Delsarte–Yudin bounds for 10 particles on the sphere S⁴ with the flat-topped repulsion exp(−(r/1.5)³)

N = 10 classical particles lie on the unit sphere in ℝ⁵, and r is the chord between two. The energy E sums exp(−(r/1.5)³) over all 45 pairs, and E₀ is its minimum. Particles may coincide.

Bounds, including those on the energy's second difference in N, are rounded outwards (lower ones down, upper ones up). Gaps and the slack on the trial come from the printed bounds.

Write exp(−(r/1.5)³) as f(t), with t = x·y = 1 − r²/2. The zonal polynomials of S⁴ are P₁ = t, P₂ = (5t² − 1)/4, P₃ = (7t³ − 3t)/4, P₄ = (21t⁴ − 14t² + 1)/8, P₅ = (33t⁵ − 30t³ + 5t)/8, … By the addition theorem, each structure factor S_k = 1 + (1/5) Σ_pairs P_k(t) is a sum of squares. For h = Σ c_k P_k,
E = 50 c₀ − 5 h(1) + Σ_pairs (f − h) + 5 Σ_(k≥1) c_k S_k,
so E₀ ≥ 50 c₀ − 5 h(1) if h ≤ f and c₁, c₂, … ≥ 0. Numerically f = 0.467 + 0.514 P₁ + 0.119 P₂ − 0.0477 P₃ − 0.0347 P₄ − 0.0101 P₅ − 0.00272 P₆ + … The negative P₃ term rules out h = f.

Linear programs find h, and interval arithmetic proves h ≤ f. The dual optimum (uncertified) gives a particle w partners at each contact point t, and its first negative S_k shows the least degree worth trying next.
degree | t (w) with w ≥ 0.01 | f(t) | lower bound | next S_k ≤ −0.002 (k ≤ 20) | seconds
1 | −0.111 (9) | 0.375 | 16.863 | S₂ = −1.1 | 0.04
2 | −0.2 (8.3), 1 (0.67) | 0.332, 1 | 17.180 | – | 0.06

The best of 300 descents puts the particles on 6 sites, to within r = 0.02: 4 sites holding 2 and 2 sites holding 1. Pairs of sites lie at t = −0.279 (×6), −0.144 (×8), 0.013 (×1). Its S_k start 0.0039, 0.30, 2.9, 2.1, 1.1, 1.9. Its verified energy gives 17.180 ≤ E₀ ≤ 17.322. Random positions average 20.996, so the correlation energy (the amount that the upper bound saves) is 3.674. Relative to the correlation energy, the gap is 12% at degree 1 and 3.9% at 2.

A short certificate is exactly
h = 0.44359 + 0.4906 P₁ + 0.0658 P₂,
with h ≤ f proved on 18 subintervals. It has h(1) = 0.99999 against f(1) = 1, so E₀ ≥ 17.179. Its slack on the trial is 0.143. From unrounded values, the S_k supply 76.1% of that, including S₁ (6.8%) and S₂ (69.3%). The table shares out the rest, assigning the trial's pairs to the nearest local minimum of f − h.
t | P₁, P₂ | f | h | pairs | share of slack
−0.2 | −0.2, −0.2 | 0.33232 | 0.33231 | 41 | 23.9%
1 | 1, 1 | 1.00000 | 0.99999 | 4 | under 0.1%

The same h gives E₀ ≥ 0.221795N² − 0.499995N for every N.
N | lower | trial's sites × occupancy | upper
8 | 10.194 | 2×2 + 4×1 | 10.376
9 | 13.465 | 3×2 + 3×1 | 13.645
10 | 17.179 | 4×2 + 2×1 | 17.322
11 | 21.3372 | 5×2 + 1×1 | 21.4180
12 | 25.938540 | 6×2 | 25.939366
With the best bounds for 10, this puts E₀(11) − 2E₀(10) + E₀(9) between 0.15 and 0.71.

Must particles come close? If all pairs have r ≥ r₀, h ≤ f is only needed there, and degree 20 gives E ≥ 17.256 for r₀ = 0.3, E ≥ 17.306 for r₀ = 0.4 and E ≥ 17.364 for r₀ = 0.5. The last exceeds the upper bound, so every ground state has a pair with r < 0.5.